Ground-state bootstrap of a triangle of quartic oscillators

On the whole of ℝ³, with ħ = 1, H = ½(p_x² + p_y² + p_z²) + V and
  V = 0.5(x² + y² + z²) + 0.1(x⁴ + y⁴ + z⁴) + 2(x²y² + x²z² + y²z²).
Bound the ground energy E₀ on both sides.

Bounds, including derived ones, are rounded outwards (lower ones down, upper ones up). Widths and growth factors come from the printed numbers, and keep two significant digits.

Expanded, V = 0.1x⁴ + 2x²y² + 2x²z² + 0.1y⁴ + 2y²z² + 0.1z⁴ + 0.5x² + 0.5y² + 0.5z². The ground state is invariant under z → −z, y → −y, x → −x, (y, z) → (z, y) and (x, y) → (y, x). The partial derivatives of V are
  V_x = 0.4x³ + 4xy² + 4xz² + x
  V_y = 4x²y + 0.4y³ + 4yz² + y
  V_z = 4x²z + 4y²z + 0.4z³ + z
Stationarity, ⟨[H, O]⟩ = 0, gives
  O = xp_x: ⟨p_x²⟩ = 0.4⟨x⁴⟩ + 4⟨x²y²⟩ + 4⟨x²z²⟩ + ⟨x²⟩
So E₀ = ⟨ε⟩, with ε = 0.3x⁴ + 6x²y² + 6x²z² + 0.3y⁴ + 6y²z² + 0.3z⁴ + x² + y² + z².

Every state has ⟨O†O⟩ ≥ 0, and the ground state also has ⟨O†[H, O]⟩ ≥ 0, as O cannot lower its energy. For O = ∂_x + W, with a polynomial W, these are ⟨P⟩ ≥ 0 and ⟨N⟩ ≥ 0, where
  P = xV_x + W² − W_x, N = ½V_xx − 2WV_x + 0.5|∇W|², and likewise in the other variables.

From below:
  O = ∂_x + 1.2x: P₁ = 0.4x⁴ + 4x²y² + 4x²z² + 2.44x² − 1.2
  O = ∂_y + 1.2y: P₂ = 4x²y² + 0.4y⁴ + 4y²z² + 2.44y² − 1.2
  O = ∂_z + 1.2z: P₃ = 4x²z² + 4y²z² + 0.4z⁴ + 2.44z² − 1.2
  ε − 0.5P₁ − 0.5P₂ − 0.5P₃ = 0.1x⁴ + 2x²y² + 2x²z² + 0.1y⁴ + 2y²z² + 0.1z⁴ − 0.22x² − 0.22y² − 0.22z² + 1.8
This equals 1.66 + 1.81x²y² + 1.81x²z² + 1.81y²z² + vᵀGv, where the positive pivots of G's Gaussian elimination show that it is a sum of squares:
  v = (z², y², x², 1), G = [0.1, 0.095, 0.095, −0.11; 0.095, 0.1, 0.095, −0.11; 0.095, 0.095, 0.1, −0.11; −0.11, −0.11, −0.11, 0.14], pivots ≈ 0.10, 0.0098, 0.0074, 0.015
Hence E₀ ≥ 1.66.

From above:
  O = ∂_x + 2.8x: N₄ = −2.24x⁴ − 22.4x²y² − 22.4x²z² − 5x² + 2y² + 2z² + 4.42
  O = ∂_y + 2.8y: N₅ = −22.4x²y² − 2.24y⁴ − 22.4y²z² + 2x² − 5y² + 2z² + 4.42
  O = ∂_z + 2.8z: N₆ = −22.4x²z² − 22.4y²z² − 2.24z⁴ + 2x² + 2y² − 5z² + 4.42
  −ε − 0.2N₄ − 0.2N₅ − 0.2N₆ = 0.148x⁴ + 2.96x²y² + 2.96x²z² + 0.148y⁴ + 2.96y²z² + 0.148z⁴ − 0.8x² − 0.8y² − 0.8z² − 2.652
This equals −3.8 + 2.67x²y² + 2.67x²z² + 2.67y²z² + vᵀGv:
  v = (z², y², x², 1), G = [0.148, 0.145, 0.145, −0.4; 0.145, 0.148, 0.145, −0.4; 0.145, 0.145, 0.148, −0.4; −0.4, −0.4, −0.4, 1.148], pivots ≈ 0.15, 0.0059, 0.0045, 0.052
Hence E₀ ≤ 3.8.

Give weight 1 to x, y and z and weight 2 to each momentum. Both conditions, for all O up to a total weight, and stationarity, for products of two such O, form a semidefinite program in the moments. Its least and greatest ⟨H⟩ bound E₀, and its duals are checked exactly. The width between the bounds is relative to the zero-point energy, E₀ − min V ≈ 2.27.

constraints | free moments | lower | upper | width | seconds
⟨V⟩ with position moments only | 3 | 0 | none | — | 0.03
weight 2, without ⟨O†[H, O]⟩ ≥ 0 | 3 | 1.68 | none | — | 0.04
weight 2 (13 operators) | 3 | 1.68 | 3.70 | 0.89 | 0.07
weight 3 (32 operators) | 7 | 2.2655 | 2.322 | 0.025 | 0.2
weight 4 (71 operators) | 13 | 2.269487 | 2.27021 | 3.2×10⁻⁴ | 0.3
weight 5 (140 operators) | 22 | 2.26954158 | 2.2695442 | 1.2×10⁻⁶ | 0.8
weight 6 (259 operators) | 36 | 2.26954190 | 2.26954193 | 1.3×10⁻⁸ | 2

Trial states give E₀ ≤ 2.2964 (Hartree product) and E₀ ≤ 2.26954191 (24 oscillator states a variable). The bootstrap's upper bound passes the first at weight 4.

With constraints left out at weight 4, each bound's distance from the opposite end of the best interval, [2.26954190, 2.26954191], grows by the factor in brackets:

restriction | lower | upper
no product of two momenta | 2.26907 (×8.6) | 2.27025 (×1.1)
no O above weight 2 mixes variables | 1.80 (×8600) | 3.43 (×1700)
⟨O†O⟩ only without momenta | 1.94 (×6000) | 2.39 (×180)
⟨O†[H, O]⟩ ≥ 0 only to weight 3, stationarity kept | 2.2655 (×74) | 2.322 (×79)
⟨O†O⟩ only to weight 3 | 2.2656 (×72) | 2.284 (×22)

The same constraints bound other means. The further columns are uncertified.

mean of | certified at weight 4 | a loose optimum at weight 2, without ⟨O†[H, O]⟩ ≥ 0 | Hartree product state
x² | [0.27714, 0.27761] | 0.41 | 0.27
x²y² | [0.06820, 0.06835] | 0 within 10⁻⁴ | 0.072
x⁴ | [0.23149, 0.23245] | 0.50 | 0.21
p_x² | [0.91612, 0.91657] | 0.61 | 0.93

The covariance of x² and y² is in [−0.00887, −0.00845], so they are anticorrelated. O = x − 0.1xy² − 0.1xz² has zero mean, ⟨O[H, O]⟩ ≤ 0.4504 and ⟨O²⟩ ≥ 0.2511, so E₁ − E₀ ≤ 1.794 (diagonalization gives 1.789). The harmonic approximation min V + ½Σω, with min V ≈ 0 and ω ≈ 1, 1, 1, gives 1.5, which is provably too low.